Barta's bound for the Heisenberg model on a 9-site fragment of the square lattice

For 9 spins 1/2, H = Σ Sᵢ·Sⱼ over 11 bonds: 1–2, 1–3, 2–4, 3–4, 3–7, 4–5, 4–8, 5–6, 5–9, 7–8, 8–9. Bound the lowest energy E with total Sᶻ = 1/2, and the step from E to the lowest energy with Sᶻ = 3/2.

Bounds are rounded outwards (lower ones down, upper ones up) unless marked “about”. Errors and the step's range come from the printed bounds.

Rotating the sublattice {2,3,5,8} by π about z (Marshall) makes every exchange element −1/2, so E ≥ min Hψ/ψ for any ψ > 0 on the 126 configurations with 4 spins down. By Lieb–Mattis the ground state has spin (5 − 4)/2 = 1/2, so E is its energy. If a counts antiparallel bonds, ψ = 1 has Hψ/ψ = 2.75 − a. As a is at most 11 and averages 11×2×4×5/(9×8) = 55/9, −8.25 ≤ E ≤ −3.361.

Take ψ = tᵃ with t = 1.31. Exchanging an antiparallel bond's spins adds −½t^(the change in a) to the diagonal energy. The worst configuration at each a:
a | configurations | down spins of the worst | Hψ/ψ
11 | 1 | {2,3,5,8} | −2.75 − ½(2t⁻² + 5t⁻³ + t⁻⁴ + 3t⁻⁵) ≥ −5.004
10 | 1 | {1,4,7,9} | −2.25 − ½(t⁻¹ + t⁻² + 5t⁻³ + t⁻⁴ + 2t⁻⁵) ≥ −4.465
9 | 6 | {1,4,5,7} | −1.75 − ½(t + 1 + 2t⁻¹ + 2t⁻² + 3t⁻³) ≥ −4.919
8 | 12 | {1,4,5,8} | −1.25 − ½(2t + 2 + 3t⁻¹ + t⁻²) ≥ −4.997
7 | 25 | {3,4,5,8} | −0.75 − ½(t⁴ + t + 1 + 4t⁻¹) ≥ −4.905
6 | 39 | {2,4,5,8} | −0.25 − ½(t⁵ + t² + t + 1 + 2t⁻¹) ≥ −4.956
5 | 25 | {1,7,8,9} | 0.25 − ½(t⁵ + t³ + t + 1 + t⁻¹) ≥ −4.340
4 | 14 | {1,3,6,7} | 0.75 − ½(t⁵ + t³ + 2t²) ≥ −4.020
3 | 3 | {1,2,3,4} | 1.25 − ½(3t³) ≥ −2.123
So E ≥ −5.004. Raising t worsens the row a = 6, and lowering it a = 11. Numerically, those values of a hold 13% and 25% of the true state's weight.

For comparison, H is the sum of the stars of 2 and 3 bonds around {2,3,5,8}, with the minima −(2 + 2)/4 and −(3 + 2)/4, so E ≥ −1 − 3×1.25 = −4.75.

The eigenvector certifies −4.46431 ≤ E ≤ −4.46430. Barta's and Rayleigh's bounds, each optimized, with parameters counted after symmetry and errors relative to that upper end:
  tᵃ (1 parameter): −4.995 (12%) and −4.257 (4.6%)
  a factor per bond and site (19 parameters): −4.673 (4.7%) and −4.403 (1.4%)
  + pairs at distance 2 (31 parameters): −4.583 (2.7%) and −4.450 (0.32%)
  + all pairs (35 parameters): −4.573 (2.4%) and −4.453 (0.25%)
Rayleigh's best t is about 1.440, and at its unrounded value Barta's bound is about −6.3.

With 3 spins down, such functions give [−3.737, −3.6141]. So by them alone the step lies between −3.737 + 4.453 = 0.716 and −3.6141 + 4.573 = 0.9589. That sector's eigenvector certifies [−3.61963, −3.61962], and the two eigenvectors narrow the difference to [0.84467, 0.84469].